How strongly is ²⁰⁵Tl⁺–⁴⁰Ar bound?

Let ρ = r/(3.3 Å) > 0 be the scaled separation in ²⁰⁵Tl⁺–⁴⁰Ar, and u = 1/ρ. At rotational quantum number J, in cm⁻¹,

H = −B d²/dρ² + BJ(J + 1)u² + V, B = 0.04629, V = −1261u⁴ + 3988u⁶ − 14820u⁸ + 18670u¹⁰ − 9061u¹² + 1595u¹⁴.

B belongs to the reduced mass 33.44 daltons. V was fitted to counterpoise-corrected CCSD(T) energies in a diffuse triple-zeta basis from 2.8 to 7.1 Å (rms error 0.07% of the depth), so its coefficients are not the true long-range constants. The rounded numbers define H, whose continuum starts at 0.

Bound the lowest energy E at J = 0, and find the highest J at which H has a negative eigenvalue. All claims are about this model, not about experiment.

Bounds, including the tabulated min U and any figure marked "at least" or "at most", are rounded outwards (lower ones down, upper ones up). The percentages below come from the printed numbers.

V is lowest at u = 0.9866 (r = 3.345 Å), so E ≥ −893.10. The harmonic quantum there is 61.70. For any W(u), H = B(−d/dρ + W)(d/dρ + W) + U at J = 0, with U = V − 0.04629(W² + u² dW/du), so E ≥ min U. The wall 1595u¹⁴ keeps U bounded below only if W has degree at most 7, with a top coefficient of at most 186 in size. With a constant and one power, the bounds and their slack (the distance to the best upper bound below, −862.5590) are:

W | min U | slack/zero-point energy (30.5)
138 − 140u | −887 | 80%
137 − 140u² | −881 | 60%
137 − 144u³ | −875 | 41%
136.9 − 147u⁴ | −868.0 | 18%
102 − 109.9u⁵ | −870.0 | 24%
66 − 72u⁶ | −876 | 44%
43 − 47u⁷ | −880 | 57%

The best of these has U ≈ −867.549 + 602.108u⁴ + 27.219u⁵ + 3988.000u⁶ − 15820.281u⁸ + 18670.000u¹⁰ − 9061.000u¹² + 1595.000u¹⁴, with minima −867.55 at u = 0 and −867.92 at u = 0.99. Each row below adds the power for which the search found the highest bound (the time is for its last solution alone):

added | W | min U | slack | time
u | 123.442 + 38.5u − 172.6u⁴ | −865.3 | 9.0% | 200 ms
u⁷ | −3.45955 + 261.9811u − 305.82237u⁴ + 35.3576u⁷ | −862.5610 | 0.0066% | 300 ms

From above, ρ^680 exp(−667.5ρ) has ⟨uⁿ⟩ = 1335ⁿ(1360 − n)!/1360!. Its kinetic energy is 15.1765 and ⟨V⟩ = −1175.9860 + 3607.4953 − 13042.0212 + 16031.4021 − 7614.1273 + 1315.5572, so E ≤ −862.503. With the same exponential, Ritz's method gives −862.5588 with ρ^679 to ρ^682 and −862.5590 with ρ^677 to ρ^686. The dissociation energy of ²⁰⁵Tl⁺–⁴⁰Ar thus lies in [862.5590, 862.5610] cm⁻¹, at least 96.5% of the well's depth. The harmonic level, min V plus half the quantum or −862.25, is too high by at least 0.30.

Rotation unbinds the pair once 0.04629J(J + 1) + U/u² ≥ 0 everywhere. With W = 0, V/u² ≥ −966.147, which rules out J ≥ 144. With W = 140u − 176u⁴,

U/u² ≈ −913.7646 − 1261.0000u² + 2313.7594u³ + 3988.0000u⁴ − 16253.8790u⁶ + 18670.0000u⁸ − 9061.0000u¹⁰ + 1595.0000u¹² ≥ −946.5314,

and 0.04629·143·144 = 953.20368 rules out J ≥ 143. At J = 142, 60 powers of ρ give an energy of at most −2.04. So the last bound rotational level of ²⁰⁵Tl⁺–⁴⁰Ar has J = 142.

Gaps and ratios use the printed bounds unless stated. Intermediate decimals and uncertified values are each rounded from full precision. The final lower bound is that of the W with 4 adjustable terms.